Bound states of a tree with two attractive vertices and four leads

The wires are AB, BC, BD, BE, EF of length 1. Half-infinite leads start at A (two of them), D and F. A continuous ψ has the energy ∫ψ′² + Σαψ(vertex)², with α = −1 at C; α = −1/2 at D; α = 0 at B; α = 1 at A; α = 2 at F; α = 3 at E. Count the levels λ = −κ² below the continuum, and bound them.

Bounds on λ and κ are rounded outwards (lower ones down, upper ones up), and for the supersolution κ coth κℓ is rounded down and κ/sinh κℓ up. Percentages and factors come from the printed bounds, and are rounded up.

For given vertex values, named after the vertices, the least energy is approached with ψ linear on the wires and nearly constant on the leads:

2A² + 4B² + D²/2 + 5E² + 3F² − 2AB − 2BC − 2BD − 2BE − 2EF
= 2(A − B/2)² + (1/2)(D − 2B)² + 3(F − E/3)² + (14/3)(E − 3B/14)² + (9/7)(B − 7C/9)² − (7/9)C².

With one negative square, there is exactly one negative level.

Cutting every wire at its midpoint lowers all levels, and forcing ψ = 0 at a vertex's neighbours raises the lowest. Either way, each attractive vertex is left at the centre of a star, whose κ solves one equation.

vertex | cut star | pinned star
C | κ[tanh(κ/2)] = 1, κ ≤ 1.544 | unbound: Σ1/ℓ = 1 ≥ 1
D | κ[1 + tanh(κ/2)] = 1/2, κ ≤ 0.416 | unbound: Σ1/ℓ = 1 ≥ 1/2

So λ₁ ≥ −2.39. No pinned star binds, though the network does.

For given vertex values, the least energy plus κ²∫ψ² is a quadratic form. Its matrix Q has the diagonal α + κ×(leads) + Σκ coth κℓ and the off-diagonals −κ/sinh κℓ. At κ = 0.81, (κ coth κℓ, κ/sinh κℓ) is (1.209, 0.899) for ℓ = 1. Rounded down and applied to (6, 25, 108, 15, 5, 2), Q gives

A: 3.829×6 − 0.899×25 = 0.499
B: 4.836×25 − 0.899×(6 + 108 + 15 + 5) = 0.434
C: 0.209×108 − 0.899×25 = 0.097
D: 1.519×15 − 0.899×25 = 0.31
E: 5.418×5 − 0.899×(25 + 2) = 2.817
F: 4.019×2 − 0.899×5 = 3.543

Such a positive vector with no negative row (a supersolution) makes Q positive semidefinite, so λ₁ ≥ −0.6561. In general Q has one negative pivot for each level below −κ². Take the pivots from A to F.

At κ = 0.804 they are 3.81, 4.61, 0.031, 0.350, 0.398, 1.98, and at 0.803 the negative one is E's −0.097, so −0.6465 ≤ λ₁ ≤ −0.6448.

Against that upper bound, κ² of the deepest cut star overstates the binding energy by at most a factor of 3.7, and the supersolution, with κ set just above the numerical ground state's, overstates it by at most 1.8%.

With R the inverse of the zero-energy form's matrix, changing one α by −1/Rᵥᵥ makes that form singular, and a level passes through zero.

vertex | α | Rᵥᵥ | the count becomes
A | 1 | 1/2 | 2 for α < −1
B | 0 | 0 | 1 for every α
C | −1 | −9/7 | 0 for α ≥ −2/9 ≈ −0.222
D | −1/2 | 2 | 2 for α < −1
E | 3 | 3/14 | 2 for α < −5/3
F | 2 | 5/14 | 2 for α < −4/5